Ground-state bootstrap of three coupled Kerr oscillators with two-photon driving

Bosonic modes a, b and c have, with no cut-off on the number of quanta,
  H = a†²a² + a†a + 0.25(a†² + a²) + b†²b² + b†b + 0.25(b†² + b²) + c†²c² + c†c + 0.25(c†² + c²) + 0.5(a†b + b†a) + 0.5(b†c + c†b).
Bound its lowest eigenvalue E₀ on both sides.

Bounds, including derived ones, are rounded outwards (lower ones down, upper ones up). Widths and growth factors come from the printed numbers, and keep two significant digits.

Means are taken in a ground state, averaged over (a, b, c) → (−a, −b, −c), (a, c) → (c, a) and complex conjugation, so they are real. The equations of motion are
  [a, H] = 2a†a² + 0.5a† + a + 0.5b
  [b, H] = 2b†b² + 0.5a + 0.5b† + b + 0.5c
  [c, H] = 2c†c² + 0.5b + 0.5c† + c
Stationarity, ⟨[O, H]⟩ = 0, gives
  O = a²: 4⟨a†a³⟩ + 4⟨a²⟩ + ⟨a†a⟩ + ⟨ab⟩ + 0.5 = 0
  O = a†b: −2⟨a†b†a²⟩ + 2⟨b†²ab⟩ + 0.5⟨a†a⟩ + 0.5⟨c†a⟩ − 0.5⟨b†b⟩ = 0
  O = ab: 2⟨a†a²b⟩ + 2⟨b†ab²⟩ + 0.5⟨a²⟩ + 2⟨ab⟩ + ⟨b†a⟩ + 0.5⟨ac⟩ + 0.5⟨b²⟩ = 0
  O = b²: 4⟨b†b³⟩ + ⟨ab⟩ + 4⟨b²⟩ + ⟨b†b⟩ + ⟨bc⟩ + 0.5 = 0
  O = c²: 4⟨c†c³⟩ + ⟨bc⟩ + 4⟨c²⟩ + ⟨c†c⟩ + 0.5 = 0
No operator lowers the ground energy, so ⟨O†[H, O]⟩ ≥ 0:
  O = a: −2⟨a†²a²⟩ − 0.5⟨a²⟩ − ⟨a†a⟩ − 0.5⟨b†a⟩ ≥ 0
  O = a†: 2⟨a†²a²⟩ + 0.5⟨a²⟩ + 5⟨a†a⟩ + 0.5⟨b†a⟩ + 1 ≥ 0
  O = b: −2⟨b†²b²⟩ − 0.5⟨b†a⟩ − 0.5⟨b²⟩ − ⟨b†b⟩ − 0.5⟨c†b⟩ ≥ 0
  O = b†: 2⟨b†²b²⟩ + 0.5⟨b†a⟩ + 0.5⟨b²⟩ + 5⟨b†b⟩ + 0.5⟨c†b⟩ + 1 ≥ 0
  O = a†a: −⟨a²⟩ − 0.5⟨b†a⟩ ≥ 0
  O = a†b: 2⟨a†²b†a²b⟩ − 2⟨a†b†²ab²⟩ − 0.5⟨a†b†a²⟩ + 0.5⟨b†a²b⟩ − 0.5⟨a†ab²⟩ + 4⟨a†b†ab⟩ − 0.5⟨a†c†ab⟩ + 0.5⟨b†²ab⟩ − 2⟨b†²b²⟩ − 0.5⟨b†a⟩ − 0.5⟨b²⟩ − 0.5⟨c†b⟩ ≥ 0

For a short certificate, H equals −0.121 + Σ v†Gv, where the positive pivots of G's Gaussian elimination show that it is a sum of squares:
  v = (c², b², a², 1), G = [1, 0, 0, 0.15432; 0, 1, 0, 0.18041; 0, 0, 1, 0.15432; 0.15432, 0.18041, 0.15432, 0.08154], pivots ≈ 1.0, 1.0, 1.0, 0.0014
    v†Gv = a†²a² + b†²b² + c†²c² + 0.15432(a†² + a²) + 0.18041(b†² + b²) + 0.15432(c†² + c²) + 0.08154
  v = (c, b, a, c†, b†, a†), G = [0.98669, 0.5077, −0.004, 0.09568, −0.00672, 0; 0.5077, 0.98716, 0.5077, 0.00672, 0.06959, 0.00672; −0.004, 0.5077, 0.98669, 0, −0.00672, 0.09568; 0.09568, 0.00672, 0, 0.01331, −0.0077, 0.004; −0.00672, 0.06959, −0.00672, −0.0077, 0.01284, −0.0077; 0, 0.00672, 0.09568, 0.004, −0.0077, 0.01331], pivots ≈ 0.99, 0.73, 0.63, 8.8×10⁻⁵, 8.0×10⁻⁵, 8.0×10⁻⁵
    v†Gv = 0.09568(a†² + a²) + a†a + 0.5(a†b + b†a) + 0.06959(b†² + b²) + b†b + 0.5(b†c + c†b) + 0.09568(c†² + c²) + c†c + 0.03946
So E₀ ≥ −0.121.

By themselves, squares O†O with O above degree 2 add nothing, since their leading terms can't cancel. They count in the rows that impose both ⟨O†O⟩ ≥ 0 and ⟨O†[H, O]⟩ ≥ 0. The table has the least and greatest ⟨H⟩ that the constraints allow, for all O up to a degree, from exactly checked semidefinite duals. The width between them is relative to 0.0884, the best upper bound's gain over the best coherent state, whose energy is about −0.0294.

constraints | free moments | lower | upper | width | seconds
squares only | 46 | −0.1194 | none | — | 0.1
both, degree 2 | 81 | −0.1194 | −0.1049 | 0.16 | 0.4
both, degree 3 | 272 | −0.117834975 | −0.1178268 | 9.2×10⁻⁵ | 18

A trial state with 18 oscillator states a mode gives E₀ ≤ −0.117834926. With constraints left out at degree 3, each bound's distance from the opposite end of the best interval, [−0.117834975, −0.117834926], grows by the factor in brackets:

restriction | lower | upper
O above degree 2 only annihilates | −0.11828 (×9100) | −0.1051 (×1600)
O above degree 2 has at most one creation operator | −0.1178419 (×140) | −0.1052 (×1500)
no O above degree 2 mixes modes | −0.11796 (×2600) | −0.1152 (×320)
⟨O†[H, O]⟩ ≥ 0 only to degree 2, stationarity kept | −0.117834976 (×1.0) | −0.1052 (×1500)
⟨O†O⟩ only to degree 2 | −0.1192 (×28000) | −0.11760 (×29)

With ⟨H⟩ at most the trial state's energy, the constraints bound other means, beside uncertified values.

mean of | certified at degree 3 | an optimum with squares only
a†a | [0.03319, 0.03320] | 0.035
b†b | [0.04699, 0.04700] | 0.049
a†²a² | [0.02283, 0.02285] | 0.024
a†² + a² | [−0.30170, −0.30169] | −0.31
a†b + b†a | [−0.06928, −0.06927] | −0.073
a†b† + ab | [0.19593, 0.19595] | 0.21
a†b†ab | [0.01008, 0.01009] | 0.012

The best coherent state, rounded to a = 0.3i, b = −0.4i and c = 0.3i, gives E₀ ≤ −0.0282. On the Fock states |0, 0, 0⟩, |0, 0, 2⟩, |0, 1, 1⟩, |0, 2, 0⟩, |2, 0, 0⟩,
  H = [0, 0.25√2, 0, 0.25√2, 0.25√2; 0.25√2, 4, 0.5√2, 0, 0; 0, 0.5√2, 2, 0.5√2, 0; 0.25√2, 0, 0.5√2, 4, 0; 0.25√2, 0, 0, 0, 4],
and the vector (1, −0.1, 0.07, −0.1, −0.09) gives E₀ ≤ −0.099. The ratio ⟨a†²a²⟩/⟨a†a⟩² is in [20.712, 20.744], so the quanta are bunched. The variance of a + a† is in [0.7646, 0.7648], below the vacuum's 1. The covariance of a†a and b†b is positive, in [0.008519, 0.008531].